⁷²Br in the p3/2–f5/2–p1/2 shell model with a surface delta force

⁷²Br is modelled as seven protons and nine neutrons outside an inert ⁵⁶Ni core, in the finite basis of the orbits 1p3/2, 0f5/2 and 1p1/2 at ε = 0, 0.8 and 1.1 MeV. They interact only through the surface delta force −4πA δ(Ω₁₂), with all radial integrals set to 1 and A = 0.5 MeV for pairs of isospin 0 and 0.4 MeV for isospin 1. Bound the ground-state energy E, the lowest of 20,564 levels.

Bounds are rounded outwards (lower ones down, upper ones up). Gaps come from the printed numbers, and each set of other percentages is rounded to sum to 100%, counting any unlisted rest.

Diagonal elements of the interaction V, in MeV:
p3/2–p3/2, J = 0…3: −0.80, −0.60, −0.16, −0.60
p3/2–f5/2, J = 1…4: −1.80, −0.71, −0.37, −0.71 (T = 0) and 0, −0.14, 0, −0.46 (T = 1)
p3/2–p1/2, J = 1, 2: −1.00, −0.60 (T = 0) and 0, −0.32 (T = 1)
f5/2–f5/2, J = 0…5: −1.20, −0.81, −0.27, −0.46, −0.11, −0.71
f5/2–p1/2, J = 2, 3: −0.40, −1.00 (T = 0) and −0.48, 0 (T = 1)
p1/2–p1/2, J = 0, 1: −0.40, −0.50
Between J = 0 pairs in p3/2, f5/2, p1/2, V ≈ [−0.80, −0.98, −0.57; −0.98, −1.20, −0.69; −0.57, −0.69, −0.40].

Average over all determinants of protons (p3/2)⁴ (f5/2)³, neutrons (p3/2)⁴ (f5/2)⁵. Pair counts times means of the unrounded V, isospin 0 then 1, are 10·(−0.6000) + 18·(−0.2667) for p3/2–p3/2, 16·(−0.7500) + 48·(−0.2000) for p3/2–f5/2 and 8.75·(−0.6429) + 19.25·(−0.2400) for f5/2–f5/2. With Σε = 6.4, this centroid gives E ≤ −36.24.

H is the sum over 120 pairs of V + (ε₁ + ε₂)/15, whose lowest eigenvalues, with their (J, T), are at least −2.923 (1, 0), −2.324 (0, 1), −1.659 (1, 0), −1.638 (2, 0), −1.606 (3, 0) and −1.285 (2, 1). So E ≥ 120·(−2.923) ≥ −350.76. By Yang's bound one pair state holds at most 16·10/(2·24) = 10/3 pairs, so filling the multiplets gives E ≥ 10·(−2.923) + 10·(−2.324) + 10·(−1.659) + (50/3)·(−1.638) + (70/3)·(−1.606) + 50·(−1.285) ≥ −198.09.

Minimizing ⟨H⟩ over two-body density matrices that obey necessary conditions gives a lower bound. Coupled to good angular momentum, the matrix has 63 entries, with ⟨T²⟩ ≥ 2. D, Q and G require ⟨O†O⟩ ≥ 0 for O = aa, a†a† and a†a, and T1 and T2 require ⟨O†O + OO†⟩ ≥ 0 for a†a†a† and a†a†a, in blocks labelled by the rank and isospin of O. Where a row's optimum clearly violates a block not yet imposed, one is named. The last row gives up isospin averaging, to fix exactly Z = 7 valence protons.
conditions | blocks, largest size | E ≥ | gap | violated eigenvalue | time
D | 10, 5 | −299.81 | 3467% | G(1, 0): −9.5 | 20 ms
DQ | 20, 5 | −95.81 | 706% | G(2, 0): −2.1 | 40 ms
DG | 22, 8 | −52.09 | 114% | Q(2, 0): −0.21 | 50 ms
DQG | 32, 8 | −50.59 | 94% | T2(3/2, 1/2): −0.23 | 70 ms
+T1 | 45, 22 | −50.44 | 92% | T2(5/2, 1/2): −0.16 | 0.2 s
+T2 | 60, 66 | −46.87 | 44% | – | 0.8 s
+sharp Z | 64, 130 | −45.85 | 30% | – | 13 s
From above, Hartree–Fock (0.3 s) gives −41.73 and diagonalization (20,564 states, 3 s) gives −43.63. So −45.85 ≤ E ≤ −43.63 MeV, with the lower bound from the +sharp Z row, whose own certificate isn't printed. Gaps to that upper bound are shares of 7.39 MeV, the trial state's gain below the centroid.

In the trial state, the DQG certificate's squares make up its gap of 6.96 MeV (G 92%, Q 8%). Of its 12 G blocks, these matter most. Listed, from unrounded values, are the lowest eigenvalue at the DQ optimum, the MeV lost if the block is dropped, its squares' value in the trial state, and the main transitions in its leading square.
block | eigenvalue | loss | value | transitions
(1, 0) | −1.97 | 4.8 | 0.58 | 42% p3/2→p3/2, 20% f5/2→p3/2, 17% p3/2→f5/2
(2, 1) | −0.45 | 2.1 | 1.28 | 28% p1/2→p3/2, 24% f5/2→p1/2, 22% f5/2→p3/2
(1, 1) | −0.50 | 1.2 | 1.81 | 30% f5/2→p3/2, 27% p3/2→f5/2, 25% f5/2→f5/2
(3, 0) | −1.96 | 1.1 | 1.00 | 52% p1/2→f5/2, 14% f5/2→p3/2, 13% f5/2→p1/2
(2, 0) | −2.09 | 0.65 | 0.61 | 44% p1/2→p3/2, 14% p3/2→f5/2, 14% p3/2→p1/2
(3, 1) | −0.48 | 0.10 | 1.03 | 36% p1/2→f5/2, 27% f5/2→f5/2, 20% f5/2→p1/2

The orbits' occupations (uncertified), and the number of pairs in the fullest J = 0 isotriplet, with I the total spin:
optimum | p3/2 | f5/2 | p1/2 | pairs | ⟨I²⟩
DQ | 5.61 | 7.88 | 2.51 | 19.99 | −258.8
DQG | 5.54 | 8.15 | 2.31 | 2.09 | 0.1
+T1 | 5.52 | 8.10 | 2.39 | 2.32 | 0.02
+T2 | 6.34 | 7.70 | 1.97 | 2.61 | 0.4
Hartree–Fock | 6.24 | 7.46 | 2.30 | 1.94 | 23.6
diagonalization | 6.14 | 7.56 | 2.30 | 2.05 | 2.0

The lowest level of each of these spins, with the same H, has these two lower bounds and upper bound:
I | DQG | +T2, proton number fixed exactly | E ≤
0 | −50.58 | −45.85 | −43.45
1 | −50.51 | −45.74 | −43.63
2 | −50.34 | −45.53 | −43.62
3 | −50.07 | −45.19 | −43.18
4 | −49.70 | −44.72 | −43.12
5 | −49.22 | −44.11 | −42.22
6 | −48.62 | −43.34 | −41.82
These figures can't order I = 0, 2, 3, 4 or 5 against I = 1. Above the I = 1 level, I = 6 lies at 0.29 to 3.92 MeV.